Local energies of the spin-(1, ½) Ising chain with a field along x

Each cell n ∈ ℤ has spins aₙ and bₙ of lengths 1 and ½ (ħ = 1), and

H = Σₙ [−aᶻₙbᶻₙ − bᶻₙaᶻₙ₊₁ − 0.75 (aˣₙ + bˣₙ)].

Bound the ground-state energy per cell, e, by Barta's inequality with Jastrow functions.

Bounds are rounded outwards (lower ones down, upper ones and ⟨H⟩ up), but a fraction's decimal after ≈ is rounded to the nearest. Gaps come from the printed bounds.

No off-diagonal element in the z basis is positive. The ground state is then nonnegative, so for any ψ > 0, e is an average of the local energy Hψ/ψ per cell over configurations, and at least its minimum. For spins of length s and z component m, put ψ = φ Π √binomial(2s, s + m). A step from m to m ± 1 then contributes s ∓ m in place of a square root. A pattern lists the sites in the order a₁, b₁, a₂, … and repeats. In patterns, +, 0 and − are m = 1, 0 and −1.

For φ = 1 the local energy is −2.125 on +↑, −0.125 on +↓, −1.125 on 0↑ and −1.625 on +↑0↑, and a search of all patterns finds nothing lower than −2.125.

For φ = Πₙ u^((aᶻₙ)²), lowering aᶻₙ multiplies φ by u^(−2aᶻₙ + 1); lowering bᶻₙ, by 1 (with the values before the move).

pattern | local energy | at u = 9/5
+↑ | −1.375 − 0.75u⁻¹ | −1.7917
+↓ | 0.625 − 0.75u⁻¹ | 0.2083
0↑ | −0.375 − 0.75u | −1.7250
+↑+↓ | −0.375 − 0.75u⁻¹ | −0.7917
+↑0↑ | −0.875 − 0.375(u⁻¹ + u) | −1.7583

Each piece of the local energy depends on at most two consecutive spins, so a configuration is a path through overlapping words, and the lowest is a cycle. The table shows a few, including the lowest from a search of them all, the pattern +↑, so e ≥ −43/24 ≈ −1.7917.

For φ = Πₙ u^((aᶻₙ)²) v^(2 (aᶻₙbᶻₙ + bᶻₙaᶻₙ₊₁)), lowering aᶻₙ multiplies φ by u^(−2aᶻₙ + 1) v^(−2bᶻₙ₋₁ − 2bᶻₙ); lowering bᶻₙ, by v^(−2aᶻₙ − 2aᶻₙ₊₁).

pattern | local energy | at u = 6/5, v = 4/3
+↑ | −1 − 0.75u⁻¹v⁻² − 0.375v⁻⁴ | −1.4702
+↓ | 1 − 0.75u⁻¹v² − 0.375v⁴ | −1.2963
0↑ | −0.375 − 0.375(uv⁻² + uv²) | −1.4281
+↑+↓ | −0.75u⁻¹ − 0.1875(v⁻⁴ + v⁴) | −1.2769
+↑0↑ | −0.5 − 0.375(u⁻¹v⁻² + v⁻²) − 0.1875(uv⁻² + uv²) | −1.4133

With words of three spins, the search finds no cycle below the pattern +↑, so e ≥ −3011/2048 ≈ −1.4702.

For φ = Πₙ u^((aᶻₙ)²) v^(2 (aᶻₙbᶻₙ + bᶻₙaᶻₙ₊₁)) w^(aᶻₙaᶻₙ₊₁) t^(2 bᶻₙbᶻₙ₊₁), lowering aᶻₙ multiplies φ by u^(−2aᶻₙ + 1) v^(−2bᶻₙ₋₁ − 2bᶻₙ) w^(−aᶻₙ₋₁ − aᶻₙ₊₁); lowering bᶻₙ, by v^(−2aᶻₙ − 2aᶻₙ₊₁) t^(−2bᶻₙ₋₁ − 2bᶻₙ₊₁).

pattern | local energy | at u = 7/6, v = 13/10, w = 11/10, t = 13/11
+↑ | −1 − 0.75u⁻¹v⁻²w⁻² − 0.375v⁻⁴t⁻² | −1.4084
+↓ | 1 − 0.75u⁻¹v²w⁻² − 0.375v⁴t⁻² | −0.6647
0↑ | −0.375(t⁻² + uv⁻² + uv²) | −1.2667
+↑+↓ | −0.75u⁻¹w⁻² − 0.1875(v⁻⁴t² + v⁴t²) | −1.3709
+↑0↑ | −0.5 − 0.375(u⁻¹v⁻² + v⁻²t⁻²) − 0.1875(uv⁻²w⁻² + uv²w²) | −1.4034
+↑0↑+↓ | −0.5u⁻¹w⁻¹ − 0.25v⁻² − 0.125(v⁴t² + uv⁻²w⁻² + uv²w²) | −1.4057

With words of five spins, the search finds no cycle below the pattern +↑, so e ≥ −1.4084.

A matrix-product state of bond dimension 16 gives e ≤ −1.349. Each row below optimizes one factor for every product of z components of its type and of even degree. Distances count places in the order above. The factors printed above were simplified, so a row of the same type can do better. A gap is the distance to −1.349 as a fraction of |e| ≈ 1.349.

products | factors | e ≥ | gap | some lowest patterns | ⟨H⟩ in ψ | time
one site | 1 | −1.777 | 32% | +↑, 0↓ | −0.999 | 0.01 s
pairs, distance ≤ 1 | 3 | −1.448 | 7.3% | +↑, 0↓, −↑ | −1.312 | 0.01 s
pairs, distance ≤ 2 | 5 | −1.406 | 4.2% | +↑, 0↓−↓, +↑0↑+↓ | −1.324 | 0.02 s
pairs, distance ≤ 3 | 7 | −1.401 | 3.9% | +↑, 0↓−↓, −↑−↓ | −1.324 | 0.03 s
pairs, distance ≤ 4 | 9 | −1.396 | 3.5% | +↑, 0↓−↓, −↑−↓ | −1.326 | 0.1 s
pairs, distance ≤ 5 | 11 | −1.395 | 3.4% | +↑, 0↓−↓, −↑−↓ | not computed | 0.4 s
degree ≤ 4, distance ≤ 2 | 9 | −1.383 | 2.5% | +↑, 0↑, −↓ | −1.331 | 0.04 s
degree ≤ 4, distance ≤ 3 | 19 | −1.372 | 1.7% | +↑, +↓, 0↑ | −1.337 | 0.1 s

So local energies and that state give −1.372 ≤ e ≤ −1.349. The lower bound comes from the optimized factors of the row “degree ≤ 4, distance ≤ 3”, by a separate certificate that is not printed. For comparison, locally translation-invariant density matrices on five spins give e ≥ −1.362 (0.2 s), a gap of 0.013, which is 1.8 times narrower than the 0.023 of local energies. Altogether, with those density matrices, −1.362 ≤ e ≤ −1.349.